Delsarte–Yudin and Cohn–Woo three-point bounds for 40 particles on the sphere S⁷ with the long-range repulsion −√r

N = 40 classical particles lie on the unit sphere in ℝ⁸, and r is the chord between two. The energy E sums −√r over all 780 pairs, and E₀ is its minimum.

Bounds are rounded outwards (lower ones down, upper ones up). The percentages that pairs and triples leave or close come from the printed bounds.

With t = x·y = 1 − r²/2, a pair has f(t) = −(2 − 2t)^(1/4). The zonal polynomials of S⁷ are P₁ = t, P₂ = (8t² − 1)/7, P₃ = (10t³ − 3t)/7, P₄ = (40t⁴ − 20t² + 1)/21, … By the addition theorem, each structure factor S_k = 1 + (1/20) Σ_pairs P_k(t) is a sum of squares. For h = Σ c_k P_k,
E = 800 c₀ − 20 h(1) + Σ_pairs (f − h) + 20 Σ_(k≥1) c_k S_k,
so E₀ ≥ 800 c₀ − 20 h(1) if h ≤ f and c₁, c₂, … ≥ 0.

Where should h touch f? The uniform moments are ⟨t^j⟩ = 0, 1/8, 0, 3/80, … If S₁ to S_m vanished, a particle's 39 partners would have Σ t^j = 40⟨t^j⟩ − 1 = −1, 4, −1, 1/2, … up to j = m. Rule m, the Gauss or Radau quadrature for these sums, puts w partners at each root t of a polynomial. As f's derivatives are nonnegative, its Hermite interpolant there is an h ≤ f. Each has c_k ≥ 0, and proves E₀ ≥ 20 Σ w f. The last column is the rule's own 1 + Σ w P_(m+1)(t), which no real configuration can make negative. All entries are calculated from the unrounded t and w.
m | polynomial | t (w) | f(t) | lower bound | S_(m+1)
1 | 39t + 1 | −1/39 (39) | −1.197 | −933.48 | −4.5
2 | (t + 1)(38t − 3) | −1 (3.78), 3/38 (35.22) | −1.414, −1.165 | −927.55 | −3.9
3 | 31t² + 7t − 3 | −0.444 (14.36), 0.218 (24.64) | −1.304, −1.118 | −925.4744 | 0.22
At m = 4 the rule needs w = −0.26 at t = −1. Rule 3 has S₅ = 2.0, S₆ = 1.5, S₇ = 0.35, S₈ = 0.83, S₉ = 1.3, and nothing negative up to k = 16, so by duality those degrees add nothing.

For an explicit h of degree 3, round the nodes to −0.4, −0.4, 0.2, 0.2 (doubled where h is tangent). Calculated unrounded and shown to 7 decimals, f's divided differences are
order 0: −1.2935687, −1.2935687, −1.1246827, −1.1246827
order 1: 0.2309944, 0.2814768, 0.3514633
order 2: 0.0841373, 0.1166442
order 3: 0.0541782
h = −1.2935687 + 0.2309944(t + 0.4) + 0.0841373(t + 0.4)² + 0.0541782(t + 0.4)²(t − 0.2)
= −1.1894427 + 0.2983043t + 0.1166442t² + 0.0541782t³
= −1.1748622 + 0.3145577 P₁ + 0.1020637 P₂ + 0.0379247 P₃.
Here f − h = (t + 0.4)²(t − 0.2)² f⁽⁴⁾(ξ)/24 ≥ 0, h(1) = −0.720316 and E₀ ≥ −925.484.

Could real particles follow rule 3? Call its shells A, B. The polynomials ℓ_a = Σ ℓ_ak P_k that are 1 on shell a and 0 on the others are 0.3294 − 1.5108 P₁, 0.6706 + 1.5108 P₁. Sums of their products would be uniform averages, so a pair in shell c, at t, would carry 40 Σ ℓ_ak ℓ_bk P_k(t)/n_k − ℓ_a(1)δ_bc − ℓ_b(1)δ_ac triangles with the other sides a and b, where n_k = 1, 8 counts harmonics. The table uses the unrounded t and ℓ.
ab on c | Gram determinant | count
AA on A | 0.234 | 1.638
AB on A | 0.644 | 11.72
BB on A | 0.666 | 12.921
AA on B | 0.644 | 6.829
AB on B | 0.666 | 7.529
BB on B | 0.878 | 16.113
The counts aren't all integers. About one particle, each of its B partners would see others at azimuthal cosines −0.516 (×7.529), 0.179 (×16.113), so (from the unrounded values) their structure factors on S⁶ would start 0, 0, 0.09, 0.78, 2.03, 1.04.

For three distinct particles x, y, z let u = x·y, v = x·z, p = y·z − uv and q = (1 − u²)(1 − v²). The zonal polynomials of the azimuths about x become Q₀ = 1, Q₁ = p, Q₂ = (7p² − q)/6, Q₃ = (3p³ − pq)/2, Q₄ = (33p⁴ − 18p²q + q²)/16, Q₅ = (143p⁵ − 110p³q + 15pq²)/48, … Averaged over triples, M_k[i, j] = 38⟨u^i v^j Q_k⟩ + ⟨u^(i+j) (1 − u²)^k⟩ is positive semidefinite, by the same addition theorem, and the Gram determinant requires q ≥ p². A semidefinite program adds this up to total degree D, and interval arithmetic verifies its bound.
D | moments | nearest shells t (w) with w > 0.06, uncertified | lower bound | seconds
6 | 22 | −0.44 (14.4), 0.22 (24.6) | no gain | 0.09
8 | 40 | −0.44 (14.4), 0.22 (24.6) | no gain | 0.4
10 | 66 | −0.44 (14.4), 0.22 (24.6) | no gain | 0.8
12 | 101 | −0.44 (14.4), 0.22 (24.6) | no gain | 1.9

The best of 1000 numerical descents has, numerically, 9 kinds of site, with t from −0.587 to 0.322. Its verified energy gives −925.4744 ≤ E₀ ≤ −925.4093. Random positions average −914.86, so the correlation energy (the amount that the upper bound saves) is 10.55. Pairs alone leave 0.62% of the correlation energy. Triples close 0% of that at D = 6, 0% at D = 8, 0% at D = 10 and 0% at D = 12, leaving 0.62%.